LiH³⁺ at a bond length of 2.5, lowest δ state: a short moment bootstrap, with its complete proof

An electron moves around two fixed nuclei on the z axis: A, of charge 3, at z = −1.25, and B, of charge 1, at z = 1.25. Its distances are a from A and b from B. E is the lowest level with angular momentum 2 about the z axis. In atomic units, without the constant Coulomb energy between A and B,
  H = −∇²/2 + V, with V = −3/a − 1/b.
A large variational calculation gives a computed E, which guides the searches but is not used in the proofs. The task is to bound E from both sides without a basis set, by a proof that can be checked by hand.

Use the prolate spheroidal coordinates λ = 2(a + b)/5 and μ = 2(a − b)/5, and let p = λ² − μ², so that λ ≥ 1, −1 ≤ μ ≤ 1 and V = 8μ/(5p) − 16λ/(5p). The lowest state is unique and has no nodes beyond those that its symmetry forces, so it is χ times a function of λ and μ, where χ = (x + iy)². As ∇²χ = 0, ∇²(χf) = χΔf, where Δf = ∇²f + 2∇χ·∇f/χ. Then
  |∇λ|² = 16(λ² − 1)/(25p), |∇μ|² = 16(1 − μ²)/(25p), ∇λ·∇μ = 0, Δλ = 96λ/(25p), Δμ = −96μ/(25p).

Let ψ be the lowest state, ⟨X⟩ the mean of X with weight |ψ|², and g = ∇ ln(ψ/χ). For any function f, ⟨f(H − E)⟩ = 0, which after integrating by parts reads
  ⟨f|g|²/2 + f(V − E) − Δf/4⟩ = 0.
For any vector field Y, integrating by parts gives
  ⟨Y·g + div Y/2⟩ = 0,
where div includes the weight |χ|², so that div(h∇v) = ∇h·∇v + hΔv. Here Y and ∇f must stay bounded near the charges, have no jumps, and grow at most like a power, so that no boundary term is left. The bootstrap keeps a few of these identities, forgets that they come from a wave function, and allows any probability distribution of the configuration and of g that satisfies them. The bound is the lowest energy of any allowed distribution. An identity that this distribution already satisfies can't improve it alone. One that it violates may not either, if other distributions tie with it. To prove a bound, add the identities with multipliers, so that f and Y become sums. Completing the square in g gives
  ⟨f(V − E) − Δf/4 + div Y/2 − |Y|²/(2f)⟩ ≤ 0, provided that f ≥ 0.
So if the function in these brackets is nowhere negative with E₀ in place of E, then (E − E₀)⟨f⟩ ≥ 0, and E ≥ E₀. “Proved” means that this was verified rigorously for all configurations by Bernstein subdivision. Proved bounds are rounded outwards, the window comes from the printed bounds, and its percentage is rounded up. Limits are for ε → 0⁺, and a vanishing probability can still add to a mean that is large there. The distributions are rounded, so they meet even the kept identities only to within about 3% of their terms.

Each round scans a list of 11 simple identities for single additions, taking each f with its matching Y. It also looks for groups, by adding all the identities up to some degree and, if they gain, dropping the least useful in turn. It sets aside additions that gain too little, are numerically doubtful, or would bring more than 6 new identities or 10 in all. Of the rest it keeps the one with the largest estimate of ln(old gap/new gap)/(n + 1), even if another has a better bound. Here n is the number of identities added, and the gap is to the computed E. Any other additions shown are picked afterwards, and only if their bounds are worse and don't nearly tie. The tests on the distributions also come afterwards, and play no part in the choice.

Start with (1) and (2):
  (1) f = 1: ⟨|g|²⟩/2 + 8⟨μ/p⟩/5 − 16⟨λ/p⟩/5 − E = 0.
  (2) Y = ∇λ: ⟨∇λ·g⟩ + 48⟨λ/p⟩/25 = 0.
With f = 1 and Y = 2.5∇λ, E ≥ −2 is proved.
The allowed distribution with the lowest energy is about this one (computed), which no wave function has:
  probability 1 at λ = 1/ε + 1, μ = 0 (far away, in the midplane), with g = −2.5∇λ
  probability 1.7ε at λ = 1, μ = ε − 1 (at A), with g = −2.5∇λ

Round 1. Some of the candidate identities, tested on this distribution with E = −2:
  (3) f = μ: ⟨μ|g|²⟩/2 + 24⟨μ/p⟩/25 − 16⟨λμ/p⟩/5 + 8⟨μ²/p⟩/5 − E⟨μ⟩ = 0.
    Here the left side is 0 − 0.82 + 2.72 + 1.36 + 0 ≈ 3.26.
  (4) Y = μ∇λ: ⟨μ∇λ·g⟩ + 48⟨λμ/p⟩/25 = 0.
    Here the left side is 0 − 1.63 ≈ −1.63.
  (5) Y = ∇μ: ⟨∇μ·g⟩ − 48⟨μ/p⟩/25 = 0.
    Here the left side is 0 + 1.63 ≈ 1.63.
Adding identities to those kept so far would give (computed):
  (3) and (4): E ≥ −1.67
  (5): E ≥ −0.89
Keep (5). With f = 1 and Y = 1.667∇λ + 0.833∇μ, E ≥ −0.89 is proved.

Round 2. Some of the candidate identities:
  (6) Y = λμ∇μ: ⟨λμ∇μ·g⟩ + 8⟨λ/p⟩/25 − 56⟨λμ²/p⟩/25 = 0.
  (7) f = λ: ⟨λ|g|²⟩/2 − 24⟨λ/p⟩/25 − 16⟨λ²/p⟩/5 + 8⟨λμ/p⟩/5 − E⟨λ⟩ = 0.
  (8) Y = λ∇λ: ⟨λ∇λ·g⟩ + 56⟨λ²/p⟩/25 − 8⟨1/p⟩/25 = 0.
Adding identities to those kept so far would give (computed):
  (3) and (4): E ≥ −0.796
  (6): E ≥ −0.795
  (7) and (8): no gain (meaning under about 1% of what is left to gain)
Keep (6). The optimum is near f = 1 and Y = 1.51∇λ + (0.833 − 0.157λμ)∇μ.
The search goes on, and adds identities in two more rounds. A short proof is then sought for each round in turn, from the last back, and this is the latest round that gives one. The best bound proved along the way, by Bernstein subdivision, is E ≥ −0.7852, with f = 1 + 0.256λ + 0.315μ − 0.255λμ and Y = (1.6032 + 0.4λ + 0.46μ − 0.4λμ)∇λ + (1.266 − 0.27λμ)∇μ.

No short proof is found for E₀ = −0.796, so settle for E₀ = −0.8. Try larger and larger scales for the multipliers, rounding them to whole numbers one at a time and optimizing the rest again. The shortest proof found has f = 40 and Y = 61∇λ + (33 − 6λμ)∇μ. Then
  Δf = 0
  div Y = 96(60λ − 33μ + 7λμ²)/(25p)
  |Y|² = 59536(λ² − 1)/(25p) + 16(1 − μ²)(33 − 6λμ)²/(25p)
  U = f(V − E₀) − Δf/4 + div Y/2 = −0.64(20λ − μ − 50p − 21λμ²)/p
No term of f is negative, so it remains to show that 2fU ≥ |Y|². Multiply by D = 25(λ² − μ²), which is positive:
  2DU = −640λ + 32μ + 1600λ² − 1600μ² + 672λμ²
  D|Y|² = −42112 + 59536λ² − 6336λμ − 17424μ² + 576λ²μ² + 6336λμ³ − 576λ²μ⁴
  N = D(2fU − |Y|²) = 42112 − 25600λ + 1280μ + 4464λ² + 6336λμ − 46576μ² + 26880λμ² − 576λ²μ² − 6336λμ³ + 576λ²μ⁴
N/(Df²) is lowest near λ = 3.1, μ = −0.27, so try simple squares, including some that are small there, along with factors that can't be negative in any configuration, and choose among them by linear programming:
  N = 3356(1 − μ²)(3 − λ)² + 812(1 − μ²)²(3 − λ)² + 2176(1 + λμ)²(1 − μ²) + 992(1 + λμ)²(1 − μ) + 8μ²(121 + 609μ²)(λ − 1) + 4μ²(61 + 485μ²)(λ² − 1) + 296(λ − 1)² + 992μ²(1 + μ)(λ − 1)² + 640(1 + μ)² + 496(1 + μ)²(1 − μ²)
In the final forms, every term is a product of squares and of factors that are nonnegative in the allowed ranges, so N ≥ 0 everywhere, and E ≥ −0.8.

For an upper bound, try ψ = χP exp(−S), with S = αλ and P a polynomial. With the parameters optimized (computed), a constant polynomial gives −0.7399.
For one more term in it, 10 candidates are tried. The best, and a few of those that do clearly worse, would give:
  μ⁴: −0.7404
  μ: −0.7736
  λ²μ²: −0.7402
  μ³: −0.7546
Keep μ.
The other nine are tried for the next term, and are listed in the same way:
  μ³: −0.7737
  μ²: −0.7783
  λ²μ²: −0.7761
  λμ²: −0.7777
  μ⁴: −0.7770
Keep μ².

Take S = 3λ/2 and P = 5 − 5μ + 3μ². By the variational principle E ≤ ⟨WP² + |∇P|²/2⟩/⟨P²⟩, where ⟨X⟩ is now the mean of X with weight |χ|² exp(−2S). Here
  W = V + ΔS/2 − |∇S|²/2 = 2(9 − 4λ + 20μ − 9λ²)/(25p)
  P² = 25 − 50μ + 55μ² − 30μ³ + 9μ⁴
  |∇P|²/2 = 8(25 − 60μ + 11μ² + 60μ³ − 36μ⁴)/(25p)
The volume element times |χ|² is proportional to (1 − μ²)²(λ² − 1)²(λ² − μ²), with μ from −1 to 1 and λ from 1 to ∞. Every integrand is then a polynomial times exp(−kλ), and the integrals Aₙ of λⁿ exp(−kλ) obey Aₙ = A₀ + nAₙ₋₁/k.
With the exact means, ⟨P²⟩ ≈ 32.980 and ⟨WP² + |∇P|²/2⟩ ≈ −25.664, which proves E ≤ −0.7781.

Together, −0.8 ≤ E ≤ −0.7781, a window of 0.0219. The continuum for this symmetry starts at 0, so the state is bound, and the window is at most 2.9% of its binding energy.